LiH³⁺ at a bond length of 1 in a spheroidal cavity: finding a lower bound with a short, complete proof

An electron moves around two fixed nuclei on the z axis: A, of charge 3, at z = −0.5, and B, of charge 1, at z = 0.5. Its distances are a from A and b from B. A hard wall confines it to a + b ≤ 2. E is the ground-state energy. In atomic units, without the constant Coulomb energy between A and B,
  H = −∇²/2 + V, with V = −3/a − 1/b.
A large variational calculation gives E ≈ −3.34919 (computed). The task is to prove a lower bound without a basis set, and to find an upper bound.

Use the prolate spheroidal coordinates λ = a + b and μ = a − b, and let p = λ² − μ², so that 1 ≤ λ ≤ 2, −1 ≤ μ ≤ 1 and V = 4μ/p − 8λ/p. The lowest state is unique and has no nodes, so it is a function of λ and μ. With Δ = ∇²,
  |∇λ|² = 4(λ² − 1)/p, |∇μ|² = 4(1 − μ²)/p, ∇λ·∇μ = 0, Δλ = 8λ/p, Δμ = −8μ/p.

The local energy of φ = exp(−S) is
  W = Hφ/φ = V + ΔS/2 − |∇S|²/2.
For any state ψ of this form, integration by parts gives ⟨ψ|H − W|ψ⟩ = ∫|∇ψ − ψ∇φ/φ|²/2 ≥ 0, so E ≥ inf W (Barta's inequality). Here S must be finite inside the region. It may have cusps, but no kink across a surface, which would add a delta function to W. To be checked by hand, the proof must be short, so allow at most 25 terms in the numerator of W minus a constant, as one fraction in λ and μ. Limits are for ε → 0⁺. Proved bounds are rounded outwards.

A beam search adds simple terms to S one at a time, within that limit, with constants sized from the variational calculation. At each step it keeps up to three forms of S, judged by their gap to the computed E and the length of the numerator, and in all it tries about 45. The steps below retrace the start of the winning form, and show in hindsight that all but the last fall short of the final bound. Each new term is compared with others that are picked afterwards, from those that do clearly worse, or from the best few of those that are too long for the search.

Start with S = αλ + βμ + γ ln(2 − λ), for which
  W = −2β²(1 − μ²)/p + 4(α − 2)λ/p + 4(1 − β)μ/p − 4γλ/(p(2 − λ)) − 2γ(λ² − 1)/(p(2 − λ)²) − 2(α − γ/(2 − λ))²(λ² − 1)/p.
A search over simple configurations finds a few that bound inf W from above.
  At λ = 1, μ = 1 − ε (at B), εW tends to C₁ = 2α − 2β − 2γ − 2, which must not be negative.
  At λ = 1.2, μ = −1 (on the axis, 0.10 from A), W is W₁ = −2α² + 5αγ − 25γ²/8 + 120α/11 + 100β/11 − 1475γ/88 − 340/11.
  At λ = 1.6, μ = −1 (on the axis, 0.30 from A), W is W₂ = −2α² + 10αγ − 25γ²/2 + 160α/39 + 100β/39 − 1775γ/78 − 140/13.
So inf W ≤ 2W₁/5 + 3W₂/5 + 370C₁/143 = −2α² + 8αγ − 35γ²/4 + 12α − 14605γ/572 − 24, which is concave. Whatever the coefficients, that is at most −5.2.

Some candidates for a term δf, with all the coefficients optimized (computed):
  f | terms in the numerator | best δ | inf W
  μ³ | 20 | no gain (meaning under about 1% of what is left to gain)
  μ/(1 + λ) | 20 | no gain
  λ/(3 + λ) | 23 | 3.0 | −5.01
  λ³ | 15 | −0.037 | −4.91
  μ²/(1 + μ²) | 43 | −0.30 | −3.94
  ln(2 − μ) | 21 | 0.63 | −3.47
  ln(1 + μ²) | 27 | −0.18 | −3.61
  μ² | 17 | −0.099 | −3.61
The winning form has f = ln(2 − μ), for which Δf = (8μ/(2 − μ) − 4(1 − μ²)/(2 − μ)²)/p, so that S = αλ + βμ + γ ln(2 − λ) + δ ln(2 − μ).
The winning form has one more term, ln(1 + λ), which raises inf W to about −3.388 (computed). But no short proof is found beyond this step, so stop here.
This step's optimum has α ≈ 0.899, β ≈ 1.41, γ ≈ −0.910 and δ ≈ 0.634. To leave room to round the coefficients, aim for E ≥ −3.49.

Round the coefficients to fractions one at a time, optimizing the rest again. Repeat with larger denominators, and keep the shortest proof found. With S = 0.9λ + 1.406μ − 0.91 ln(2 − λ) + 0.636 ln(2 − μ),
  p(V + 3.49) = 3.49λ² − 8λ + 4μ − 3.49μ²
  pΔS/2 = 3.6λ + 3.64λ/(2 − λ) + 1.82(λ² − 1)/(2 − λ)² − 5.624μ + 2.544μ/(2 − μ) − 1.272(1 − μ²)/(2 − μ)²
  p|∇S|²/2 = 2(0.9 + 0.91/(2 − λ))²(λ² − 1) + 2(1 − μ²)(1.406 − 0.636/(2 − μ))²
The variables separate, as p(W + 3.49) = F + G with
  F = −4.4λ + 3.49λ² + 3.64λ/(2 − λ) + 1.82(λ² − 1)/(2 − λ)² − 2(0.9 + 0.91/(2 − λ))²(λ² − 1)
  G = −1.624μ − 3.49μ² + 2.544μ/(2 − μ) − 1.272(1 − μ²)/(2 − μ)² − 2(1 − μ²)(1.406 − 0.636/(2 − μ))²
Numerically, F is lowest near λ = 1.00, at 2.7300, and G near μ = −0.79, at −2.7203. As p > 0, it is enough to prove F ≥ 2.725 and G ≥ −2.725.
Clearing the denominators of F,
  N = 5000(2 − λ)²(F − 2.725) = 9841 − 45880λ + 69734λ² − 43020λ³ + 9350λ⁴
Put λ = 2 − w, with 0 ≤ w ≤ 1. Then
  N = 2457 − 16016w + 36014w² − 31780w³ + 9350w⁴ = 373(2 − 7w + 5w²)² + 225(1 − w)(2 − 5w)² + 21(1 − 2w)² + (1 − w)²(44 + 23w²) + w² + w³ + 2w⁴
Clearing the denominators of G,
  M = 125000(2.725 + G)(2 − μ)² = 19756 − 8772μ − 61840μ² + 12272μ³ + 57959μ⁴
Put μ = 1 − 2v, with 0 ≤ v ≤ 1. Then
  M = 19375 − 272400v + 1290920v² − 1952864v³ + 927344v⁴
    Its terms come closest to cancelling near v = 0.9, so try simple squares, including some that are small there, and choose among them by linear programming:
    = 320(5 − 36v + 36v²)² + 11250(1 − 7v + 6v²)² + 2980v²(5 − 6v)² + 125 + 300v + 250v² + 376v³ + 344v⁴
In the final forms, every term is a product of squares and of factors that are nonnegative in the allowed ranges, so W ≥ −3.49 everywhere, and E ≥ −3.49.

For an upper bound, try ψ = P, with P equal to (2 − λ) times a polynomial. With the parameters optimized (computed), a constant polynomial gives −1.579. Add up to three more terms, one at a time, for as long as each closes at least 5% of the gap to the computed E and leaves the working short.
For the first of them, 10 candidates are tried. The best, and a few of those that do clearly worse, would give:
  μ: −2.512
  λ: −2.004
  λ³: −1.951
  λ²: −1.983
Keep μ.
The other nine are tried for the next term, and are listed in the same way:
  λ: −2.929
  λ³: −2.873
  μ³: −2.515
Keep λ.
The other eight are tried for the next term, and are listed in the same way:
  μ⁴: −3.089
  λ²μ²: −3.041
  μ²: −3.130
  λ²: −2.939
Keep μ².

Take S = 0 and P = (2 − λ)(8 − 3λ − 4μ + 2μ²). By the variational principle E ≤ ⟨WP² + |∇P|²/2⟩/⟨P²⟩, where ⟨X⟩ is the mean of X over the allowed region. Here
  W = V + ΔS/2 − |∇S|²/2 = 4(μ − 2λ)/p
  P² = 256 − 448λ − 256μ + 292λ² + 352λμ + 192μ² − 84λ³ − 160λ²μ − 240λμ² − 64μ³ + 9λ⁴ + 24λ³μ + 96λ²μ² + 64λμ³ + 16μ⁴ − 12λ³μ² − 16λ²μ³ − 16λμ⁴ + 4λ²μ⁴
  |∇P|²/2 = (−8(33 + 4μ + 18μ² − 36μ³ + 17μ⁴) + 16λ(13 + 10μ + 3μ² − 16μ³ + 8μ⁴) + 8λ²(44 − 36μ + 18μ² + 4μ³ − 3μ⁴) − 48λ³(7 − 2μ + μ²) + 72λ⁴)/p
The volume element is proportional to λ² − μ², with μ from −1 to 1 and λ from 1 to 2. Every integrand is then a polynomial.
With the exact means, ⟨P²⟩ ≈ 5.37206 and ⟨WP² + |∇P|²/2⟩ = −754/45, which proves E ≤ −3.119.

Together, −3.49 ≤ E ≤ −3.119, a window of 0.371.